Ising model on the stacked triangular lattice, with J₁, J₂, J₃′, J₄, J₅ and h

The infinite stacked triangular lattice consists of the integer points (x, y, z), with metric R² = x² + xy + y² + 2z². Each site has a spin σ = ±1, and H = Σ J σᵢσⱼ − Σ h σᵢ, counting each pair once, with couplings labelled by symmetry class.

class | R² | example | pairs per site
1 | 1 | (0,0,0) to (1,0,0) | 3
2 | 2 | (0,0,0) to (0,0,1) | 1
3′ | 3 | (0,0,0) to (1,1,0), Δz = 0 | 3
4 | 4 | (0,0,0) to (2,0,0) | 3
5 | 5 | (0,0,0) to (1,1,1) | 6

Bound the ground-state energy per site, E₀, for (J₁, J₂, J₃′, J₄, J₅, h) = (−5, −5, 2, 3, 3, 41), (3, 1, 1, −1, −1, 12) and (6, 4, 3, 1, 2, 37).

With spatial averages M = ⟨σ⟩ and C = ⟨σᵢσⱼ⟩, the energy per site is E = 3J₁C₁ + J₂C₂ + 3J₃′C₃′ + 3J₄C₄ + 6J₅C₅ − hM. An inequality that holds in every state of a small cluster can be averaged over all the cluster's symmetry images. That makes it a linear constraint on these moments in any configuration, periodic or not. Below, a, b, c, … are the values on a cluster's sites, in order, and brackets give the classes of their pairs. Each step adds a constraint that the last optimum violates, and minimizes E again. The steps were picked from a wider search, with the final certificate known.

For (−5, −5, 2, 3, 3, 41), E = −41M − 15C₁ − 5C₂ + 6C₃′ + 9C₄ + 18C₅. Term by term, E ≥ −94 at the moments (M, C₁, C₂, C₃′, C₄, C₅) = (1, 1, 1, −1, −1, −1).
On the pair a (0,0,0), b (1,1,1) [in class 5], L₁ = ⟨(1−a)(1−b)⟩ = 1 − 2M + C₅ ≥ 0. It was −2 at the last optimum; now linear programming gives E ≥ −58 at (1, 1, 1, −1, −1, 1).
On (0,0,0), (2,0,0) [in class 4], L₂ = ⟨(1−a)(1−b)⟩ = 1 − 2M + C₄ ≥ 0. It was −2; now E ≥ −53 at (0, 1, 1, −1, −1, −1).
On the triangle a (0,0,0), b (1,0,0), c (1,1,0) [ab, bc in class 1; ac in 3′], ⟨(a−b+c)²⟩ = 3 − 4C₁ + 2C₃′ ≥ 1, as the sum is odd, so L₃ = 1 − 2C₁ + C₃′ ≥ 0. It was −2; now E ≥ −41 at (0, 1, 1, 1, −1, −1).
On (0,0,0), (2,0,0), (0,2,0) [all pairs in class 4], (a+b+c)² ≥ 1 gives L₄ = 1 + 3C₄ ≥ 0. It was −2; now E ≥ −110/3 at (1/3, 1, 1, 1, −1/3, −1/3).
On (0,0,0), (1,1,0), (0,0,1) [ac in 2; ab in 3′; bc in 5], (b+c−a)² ≥ 1 gives L₅ = 1 − C₂ − C₃′ + C₅ ≥ 0. It was −4/3; now E ≥ −104/3 at (1/3, 1/3, 1, −1/3, −1/3, −1/3).
On the centred triangle a (1,−1,0), b (−1,0,0), c (0,0,0), d (0,1,0) [ac, bc, cd in 1; ab, ad, bd in 3′], ⟨(a+b−c+d−1)²⟩ = 5 − 4M − 6C₁ + 6C₃′ ≥ 1, so L₆ = 2 − 2M − 3C₁ + 3C₃′ ≥ 0. It was −2/3; now E ≥ −298/9 at (1/3, 5/9, 5/9, 1/9, −1/3, −1/3).
On a (0,0,0), b (1,0,0), c (2,0,0), d (0,2,0) [ab, bc in 1; bd in 3′; ac, ad, cd in 4], ⟨(a−b+c+d−1)²⟩ = 5 − 4M − 4C₁ − 2C₃′ + 6C₄ ≥ 1, so L₇ = 2 − 2M − 2C₁ − C₃′ + 3C₄ ≥ 0. It was −8/9; now E ≥ −862/27 at (1/3, 7/27, 23/27, −5/27, −1/3, −1/3).
On a (2,0,0), b (0,1,0), c (2,1,0), d (0,2,0), e (1,0,1), f (1,1,1), g (1,2,1) [ac, bd, ef, fg in 1; ae, af, be, bf, cf, cg, df, dg in a further class 3, with R² = 3; ab, cd in 3′; ad, bc, eg in 4; ag, bg, ce, de in 5], ⟨(a+b+c+d+e−f+g−2)²⟩ = 11 − 20M + 4C₃′ + 6C₄ + 8C₅ ≥ 1, so L₈ = 5 − 10M + 2C₃′ + 3C₄ + 4C₅ ≥ 0. It was −28/27; now E ≥ −529/17 at (8/17, 7/17, 15/17, 1/17, −1/17, −1/17).
On the tetrahedron a (−1,0,0), b (0,0,0), c (0,1,0), d (1,−1,1) [ab, bc in 1; bd in 3; ac in 3′; ad, cd in 5], ⟨(a−b+c+d−1)²⟩ = 5 − 4M − 4C₁ + 2C₃′ + 4C₅ − 2C₃ ≥ 1, so 2 − 2M − 2C₁ + C₃′ + 2C₅ − C₃ ≥ 0. On the tetrahedron a (0,0,0), b (2,0,0), c (0,1,0), d (0,1,1) [ac in 1; cd in 2; ad in 3; bc in 3′; ab in 4; bd in 5], ⟨(a+b−c+d−1)²⟩ = 5 − 4M − 2C₁ − 2C₂ − 2C₃′ + 2C₄ + 2C₅ + 2C₃ ≥ 1, so 2 − 2M − C₁ − C₂ − C₃′ + C₄ + C₅ + C₃ ≥ 0. Adding these two cancels C₃ and leaves L₉ = 4 − 4M − 3C₁ − C₂ + C₄ + 3C₅ ≥ 0. It was −4/17; now E ≥ −61/2 at (1/2, 1/3, 1, 0, 0, 0).
The certificate is E + 61/2 = (21/4)L₁ + (9/2)L₂ + (19/8)L₅ + (19/8)L₆ + (5/8)L₈ + (21/8)L₉, in which no term is negative. From above, a search of periodic cells suggests σ = −1 only at (0,0,0), (2,1,0), (1,2,0), with periods (0,0,1), (2,2,0), (−2,4,0) (12-site cell). Per cell 12 of 36, 0 of 12, 18 of 36, 18 of 36 and 36 of 72 pairs are antiparallel, which matches the optimum, so E₀ = −61/2.
Relative to the ordering energy (a uniformly random configuration’s energy minus this one’s), 61/2, the gap went 208%, 90%, 74%, 34%, 20%, 14%, 8.6%, 4.7%, 2.0%, 0, and dropping one constraint reopens it to 11% (L₁), 1.8% (L₂), 4.4% (L₆), 2.7% (L₈) or 2.0% (L₉). Dropping just L₅ costs nothing. For general couplings the multipliers are (3h − 6J₃′ − 18J₄ − 12J₅)/4 on L₁, (h − J₁ − J₂ − 3J₃′ − 12J₅)/2 on L₂, (8J₁ − 12J₂ + 6J₃′ − 6J₄ − 12J₅ + h)/8 on L₅, (6J₃′ + h − 4J₂ − 6J₄ − 12J₅)/8 on L₆, (4J₁ + 6J₃′ + 6J₄ + 12J₅ − h)/8 on L₈ and (4J₂ + 6J₄ + 12J₅ − 8J₁ − 6J₃′ − h)/8 on L₉. Varying h alone, the proof holds for 34 ≤ h ≤ 46. Below 34 the structure is beaten by σ = −1 only where 3x − y ≡ 0, 1, 4, 5 mod 14 (14-site cell), with moments (3/7, 1/3, 1, −1/21, −1/7, −1/21). Above 46 it is beaten by σ = +1 everywhere, with moments (1, 1, 1, 1, 1, 1).

For (3, 1, 1, −1, −1, 12), E = −12M + 9C₁ + C₂ + 3C₃′ − 3C₄ − 6C₅. With L₁ to L₉, E ≥ −34 at (1, −1, −1, −1, 1, 1).
On (0,0,0), (1,0,0) [in class 1], L₁₀ = ⟨(1−a)(1−b)⟩ = 1 − 2M + C₁ ≥ 0. It was −2; now E ≥ −22 at (0, −1, −1, −1, 1, 1).
On (0,1,0), (1,2,0), (2,0,1) [ab in 3′; ac, bc in 5], (a+b−c)² ≥ 1 gives L₁₁ = 1 + C₃′ − 2C₅ ≥ 0. It was −2; now E ≥ −16 at (0, −1, −1, −1, 1, 0).
On (0,0,0), (1,0,0), (0,1,0) [all pairs in class 1], (a+b+c)² ≥ 1 gives L₁₂ = 1 + 3C₁ ≥ 0. It was −2; now E ≥ −14 at (1/3, −1/3, −1, −7/9, 1, 1/9).
On (0,0,0), (0,0,1) [in class 2], L₁₃ = ⟨(1−a)(1−b)⟩ = 1 − 2M + C₂ ≥ 0. It was −2/3; now E ≥ −40/3 at (1/3, −1/3, −1/3, −7/9, 1, 1/9).
On (0,0,0), (1,1,0) [in class 3′], L₁₄ = ⟨(1−a)(1−b)⟩ = 1 − 2M + C₃′ ≥ 0. It was −4/9, but (1/3, −1/3, −1/3, −1/3, 1, 1/3) still reaches −40/3.
On the rhombus a (0,0,0), b (1,0,0), c (0,1,0), d (1,1,0) [ab, ac, bc, bd, cd in 1; ad in 3′], ⟨(a+b+c+d−1)²⟩ = 5 − 8M + 10C₁ + 2C₃′ ≥ 1, so L₁₅ = 2 − 4M + 5C₁ + C₃′ ≥ 0. It was −4/3, but (1/3, −1/3, −1/3, 1, 1, 1) still reaches −40/3.
On (0,0,0), (2,0,0), (0,1,0) [ac in 1; bc in 3′; ab in 4], (a−b+c)² ≥ 1 gives L₁₆ = 1 + C₁ − C₃′ − C₄ ≥ 0. It was −4/3; now E ≥ −12 at (1/2, 0, 0, 0, 1, 1/2).
On a (0,0,0), b (1,0,0), c (2,0,0), d (0,1,0), e (1,−1,1) [ab, ad, bc, bd in 1; ae, be in 3; cd in 3′; ac in 4; ce, de in 5], ⟨(b+2c+d−a−e−1)²⟩ = 9 − 4M + 2C₁ + 4C₃′ − 4C₄ − 6C₅ ≥ 1, so L₁₇ = 4 − 2M + C₁ + 2C₃′ − 2C₄ − 3C₅ ≥ 0. It was −1/2; now E ≥ −220/19 at (9/19, −1/19, −1/19, 3/19, 15/19, 11/19).
On the tetrahedron a (−1,0,0), b (0,0,0), c (0,1,0), d (1,−1,1) [ab, bc in 1; bd in 3; ac in 3′; ad, cd in 5], ⟨(a+b+c−d−1)²⟩ = 5 − 4M + 4C₁ + 2C₃′ − 4C₅ − 2C₃ ≥ 1, so 2 − 2M + 2C₁ + C₃′ − 2C₅ − C₃ ≥ 0. On the tetrahedron a (0,0,0), b (2,0,0), c (1,−1,1), d (0,1,1) [ac, ad in 3; cd in 3′; ab in 4; bc, bd in 5], ⟨(a−b+c+d−1)²⟩ = 5 − 4M + 2C₃′ − 2C₄ − 4C₅ + 4C₃ ≥ 1, so 2 − 2M + C₃′ − C₄ − 2C₅ + 2C₃ ≥ 0. Adding these two with weights 2 and 1 cancels C₃ and leaves L₁₈ = 6 − 6M + 4C₁ + 3C₃′ − C₄ − 6C₅ ≥ 0. It was −16/19; now E ≥ −11 at (1/2, 0, 0, 0, 1, 1/3).
The certificate is E + 11 = (13/16)L₁₀ + L₁₃ + (3/4)L₁₅ + (17/16)L₁₆ + (5/8)L₁₇ + (11/16)L₁₈. Take σ = −1 only at (0,0,0), with periods (1,0,1), (1,0,−1), (0,2,0) (4-site cell). Per cell 6 of 12, 2 of 4, 6 of 12, 0 of 12 and 8 of 24 pairs are antiparallel, which matches the optimum, so E₀ = −11.
Relative to the ordering energy, 11, the gap went 209%, 100%, 45%, 27%, 21%, 21%, 21%, 9.1%, 5.3%, 0, and dropping one constraint reopens it to 9.1% (L₁₃), 9.1% (L₁₅), 9.1% (L₁₆) or 5.3% (L₁₈). Dropping just L₁₀ or L₁₇ costs nothing. The simpler choice of σ = −1 only where y + z ≡ 0 mod 2 (2-site cell) has moments (0, −1/3, −1, −1/3, 1, 1/3), so the certificate's nonzero terms are L₁₀ = 2/3 and L₁₈ = 2/3, and it lies (13/16)·(2/3) + (11/16)·(2/3) = 1 above the lower bound.

For (6, 4, 3, 1, 2, 37), E = −37M + 18C₁ + 4C₂ + 9C₃′ + 3C₄ + 12C₅. With L₁ to L₁₈, E ≥ −245/9 at (0, −2/9, −1, −8/9, 7/27, −1).
On (2,0,0), (0,1,0), (1,2,0) [all pairs in class 3′], (a+b+c)² ≥ 1 gives L₁₉ = 1 + 3C₃′ ≥ 0. It was −5/3; now E ≥ −76/3 at (0, −1/3, −1, −1/3, −1/9, −1).
On a (1,0,0), b (2,0,0), c (0,1,0), d (1,1,0), e (2,1,0), f (0,2,0), g (1,2,0), k (1,0,1), l (2,0,1), m (0,1,1), o (1,1,1), p (2,1,1), r (0,2,1), s (1,2,1), add these lines, whose means follow the arrows:
  −6(d + o) − 13(a + b + c + e + f + g + k + l + m + p + r + s) → −168M
  5(ad + bd + cd + de + df + dg + ko + lo + mo + op + or + os) + 4(ab + ac + be + cf + eg + fg + kl + km + lp + mr + ps + rs) → 108C₁
  4(ak + bl + cm + ep + fr + gs) − 4do → 20C₂
  5(ae + af + bc + bg + cg + ef + kp + kr + lm + ls + ms + pr) → 60C₃′
  4(ag + bf + ce + ks + lr + mp) → 24C₄
  4(ap + ar + bm + bs + cl + cs + ek + er + fk + fp + gl + gm) → 48C₅
  2(al + am + bk + bp + ck + cr + el + es + fm + fs + gp + gr) − 2(ao + bo + co + dk + dl + dm + dp + dr + ds + eo + fo + go) → 0, in class 3
Over 2¹⁴ states the least sum is −76, so L₂₀ = 19 − 42M + 27C₁ + 5C₂ + 15C₃′ + 6C₄ + 12C₅ ≥ 0. It was −38/3; now E ≥ −127/7 at (0, −4/21, −1, −4/21, 1, −1).
On a (0,−1,0), b (2,−1,0), c (−1,0,0), d (0,0,0), e (1,0,0), f (2,0,0), g (0,1,0), k (−1,2,0), l (0,2,0), m (0,0,1), o (1,0,1), p (0,1,1), add:
  −(a + b + c + f + k + l) − 4(d + e + g) − 6(m + o + p) → −36M
  2(de + dg + eg + mo + mp + op) + ad + be + cd + ef + gk + gl → 18C₁
  2(dm + eo + gp) → 6C₂
  −(ae + bd + cg + dk + el + fg) → −6C₃′
  −(ag + bg + ce + df + dl + ek) − 2(ab + ck + fl) → −12C₄
  2(ao + bm + cp + fp + km + lo) → 12C₅
Over 2¹² states the least sum is −26, so L₂₁ = 13 − 18M + 9C₁ + 3C₂ − 3C₃′ − 6C₄ + 6C₅ ≥ 0. It was −22/7; now E ≥ −71/4 at (33/76, −1/38, −5/38, −5/38, 79/114, −5/38).
The certificate is E + 71/4 = (15/4)L₁ + (1/2)L₁₃ + (5/8)L₂₀ + (1/8)L₂₁. Take σ = −1 only where x − y + 4z ≡ 0, 2, 5 mod 8 (8-site cell). Per cell 16 of 24, 6 of 8, 4 of 24, 14 of 24 and 36 of 48 pairs are antiparallel, and the moments are (1/4, −1/3, −1/2, 2/3, −1/6, −1/2), so E₀ = −71/4.
Relative to the ordering energy, 71/4, the gap went 53%, 43%, 2.2%, 0, and dropping one constraint reopens it to 10% (L₁), 3.3% (L₁₃), 43% (L₂₀) or 2.2% (L₂₁). The simpler choice of σ = −1 only where x − y − z ≡ 0 mod 3 (3-site cell) has moments (1/3, −1/3, −1/3, 1, −1/3, −1/3), so the certificate's nonzero term is L₂₀ = 10/3, and it lies (5/8)·(10/3) = 25/12 above the lower bound.

The searches whose results were kept took 3 s.